Ground-state bootstrap of a star of quartic oscillators

On the whole of ℝ⁴, with ħ = 1, H = ½(p_x² + p_y² + p_z² + p_w²) + V and
  V = 0.5(x² + y² + z² + w²) + 0.5(x⁴ + y⁴ + z⁴ + w⁴) + 3[(x² − w²)² + (x² − y²)² + (x² − z²)²] + 0.25x.
Bound the ground energy E₀ on both sides.

Bounds, including derived ones, are rounded outwards (lower ones down, upper ones up). Widths, growth factors and percentages come from the printed numbers, and keep two significant digits.

Expanded, V = 9.5x⁴ − 6x²y² − 6x²z² − 6x²w² + 3.5y⁴ + 3.5z⁴ + 3.5w⁴ + 0.5x² + 0.5y² + 0.5z² + 0.5w² + 0.25x. The ground state is invariant under w → −w, z → −z, y → −y, (z, w) → (w, z) and (y, z) → (z, y). The partial derivatives of V are
  V_x = 38x³ − 12xy² − 12xz² − 12xw² + x + 0.25
  V_y = −12x²y + 14y³ + y
  V_z = −12x²z + 14z³ + z
  V_w = −12x²w + 14w³ + w
Stationarity, ⟨[H, O]⟩ = 0, gives
  O = xp_x: ⟨p_x²⟩ = 38⟨x⁴⟩ − 12⟨x²y²⟩ − 12⟨x²z²⟩ − 12⟨x²w²⟩ + ⟨x²⟩ + 0.25⟨x⟩
  O = yp_y: ⟨p_y²⟩ = −12⟨x²y²⟩ + 14⟨y⁴⟩ + ⟨y²⟩
  O = p_x: 38⟨x³⟩ − 12⟨xy²⟩ − 12⟨xz²⟩ − 12⟨xw²⟩ + ⟨x⟩ + 0.25 = 0
So E₀ = ⟨ε⟩, with ε = 28.5x⁴ − 18x²y² − 18x²z² − 18x²w² + 10.5y⁴ + 10.5z⁴ + 10.5w⁴ + x² + y² + z² + w² + 0.375x.

Every state has ⟨O†O⟩ ≥ 0, and the ground state also has ⟨O†[H, O]⟩ ≥ 0, as O cannot lower its energy. For O = ∂_x + W, with a polynomial W, these are ⟨P⟩ ≥ 0 and ⟨N⟩ ≥ 0, where
  P = xV_x + W² − W_x, N = ½V_xx − 2WV_x + 0.5|∇W|², and likewise in the other variables.

From below:
  O = ∂_x + 1.3x − 0.2x² + 0.1y² + 0.1z² + 0.1w²: P₁ = 38.04x⁴ − 12.04x²y² − 12.04x²z² − 12.04x²w² + 0.01y⁴ + 0.02y²z² + 0.02y²w² + 0.01z⁴ + 0.02z²w² + 0.01w⁴ − 0.52x³ + 0.26xy² + 0.26xz² + 0.26xw² + 2.69x² + 0.65x − 1.3
  O = ∂_y + 1.3y: P₂ = −12x²y² + 14y⁴ + 2.69y² − 1.3
  O = ∂_z + 1.3z: P₃ = −12x²z² + 14z⁴ + 2.69z² − 1.3
  O = ∂_w + 1.3w: P₄ = −12x²w² + 14w⁴ + 2.69w² − 1.3
  ε − 0.5P₁ − 0.5P₂ − 0.5P₃ − 0.5P₄ = 9.48x⁴ − 5.98x²y² − 5.98x²z² − 5.98x²w² + 3.495y⁴ − 0.01y²z² − 0.01y²w² + 3.495z⁴ − 0.01z²w² + 3.495w⁴ + 0.26x³ − 0.13xy² − 0.13xz² − 0.13xw² − 0.345x² − 0.345y² − 0.345z² − 0.345w² + 0.05x + 2.6
This equals 2.3 + vᵀGv, where the positive pivots of G's Gaussian elimination show that it is a sum of squares:
  v = (w², z², y², x², x, 1), G = [3.495, −0.005, −0.005, −2.99, −0.065, −0.1725; −0.005, 3.495, −0.005, −2.99, −0.065, −0.1725; −0.005, −0.005, 3.495, −2.99, −0.065, −0.1725; −2.99, −2.99, −2.99, 9.48, 0.13, −0.2; −0.065, −0.065, −0.065, 0.13, 0.055, 0.025; −0.1725, −0.1725, −0.1725, −0.2, 0.025, 0.3], pivots ≈ 3.5, 3.5, 3.5, 1.8, 0.051, 0.042
Hence E₀ ≥ 2.3.

From above:
  O = ∂_x + 9.2x: N₅ = −699.2x⁴ + 220.8x²y² + 220.8x²z² + 220.8x²w² + 38.6x² − 6y² − 6z² − 6w² − 4.6x + 42.82
  O = ∂_y + 5.6y: N₆ = 134.4x²y² − 156.8y⁴ − 6x² + 9.8y² + 16.18
  O = ∂_z + 5.6z: N₇ = 134.4x²z² − 156.8z⁴ − 6x² + 9.8z² + 16.18
  O = ∂_w + 5.6w: N₈ = 134.4x²w² − 156.8w⁴ − 6x² + 9.8w² + 16.18
  −ε − 0.06N₅ − 0.1N₆ − 0.1N₇ − 0.1N₈ = 13.452x⁴ − 8.688x²y² − 8.688x²z² − 8.688x²w² + 5.18y⁴ + 5.18z⁴ + 5.18w⁴ − 1.516x² − 1.62y² − 1.62z² − 1.62w² − 0.099x − 7.4232
This equals −11.2 + vᵀGv:
  v = (w², z², y², x², x, 1), G = [5.18, 0, 0, −4.344, 0, −0.81; 0, 5.18, 0, −4.344, 0, −0.81; 0, 0, 5.18, −4.344, 0, −0.81; −4.344, −4.344, −4.344, 13.452, 0, −0.8; 0, 0, 0, 0, 0.084, −0.0495; −0.81, −0.81, −0.81, −0.8, −0.0495, 3.7768], pivots ≈ 5.2, 5.2, 5.2, 2.5, 0.084, 0.18
Hence E₀ ≤ 11.2.

Give weight 1 to x, y, z and w and weight 2 to each momentum. Both conditions, for all O up to a total weight, and stationarity, for products of two such O, form a semidefinite program in the moments. Its least and greatest ⟨H⟩ bound E₀, and its duals are checked exactly. The width between the bounds is relative to the zero-point energy, E₀ − min V ≈ 4.30.

constraints | free moments | lower | upper | width | seconds
⟨V⟩ with position moments only | 9 | −0.0216 | none | — | 0.03
weight 2, without ⟨O†[H, O]⟩ ≥ 0 | 8 | 2.36 | none | — | 0.06
weight 2 (19 operators) | 11 | 2.36 | 10.90 | 2.0 | 0.06
weight 3 (55 operators) | 29 | 4.245 | 4.64 | 0.092 | 0.2
weight 4 (140 operators) | 60 | 4.27450 | 4.288 | 0.0031 | 1
weight 5 (316 operators) | 122 | 4.275347 | 4.27548 | 3.1×10⁻⁵ | 8
weight 6 (660 operators) | 223 | 4.2753641 | 4.27536535 | 2.9×10⁻⁷ | 100

Trial states give E₀ ≤ 4.302 (Hartree product) and E₀ ≤ 4.2753679 (15 oscillator states a variable). The bootstrap's upper bound passes the first at weight 4.

With constraints left out at weight 4, each bound's distance from the opposite end of the best interval, [4.2753641, 4.27536535], grows by the factor in brackets:

restriction | lower | upper
no product of two momenta | 4.2717 (×4.2) | 4.291 (×1.2)
no O above weight 2 mixes variables | 4.07 (×240) | 4.91 (×50)
no O above weight 2 mixes three variables | 4.27448 (×1.0) | 4.290 (×1.2)
⟨O†O⟩ only without momenta | 2.74 (×1800) | 5.24 (×76)
no O of weight 4 acts on x | 4.259 (×19) | 4.47 (×15)

The same constraints bound other means. The further columns are uncertified.

mean of | certified at weight 4 | a loose optimum at weight 2, without ⟨O†[H, O]⟩ ≥ 0 | Hartree product state
x | [−0.0313, −0.0262] | −0.0082 | −0.027
x² | [0.1661, 0.1690] | 0.38 | 0.16
y² | [0.2007, 0.2024] | 0.38 | 0.20
x²y² | [0.0364, 0.0377] | 0.14 | 0.033
z²w² | [0.0406, 0.0417] | 0.14 | 0.040
x⁴ | [0.0726, 0.0739] | 0.14 | 0.069
p_x² | [1.602, 1.618] | 0.66 | 1.61

The covariance of x² and y² is in [0.0021, 0.0044], so they are correlated. A Gaussian with variances 0.15, 0.19, 0.19 and 0.19, centred at (−0.02, 0, 0, 0), gives E₀ ≤ 4.430, above the best upper bound by 3.6% of the zero-point energy. The harmonic approximation min V + ½Σω, with min V ≈ −0.022 and ω ≈ 0.87, 0.87, 0.87, 1.81, gives 2.188, which is provably too low.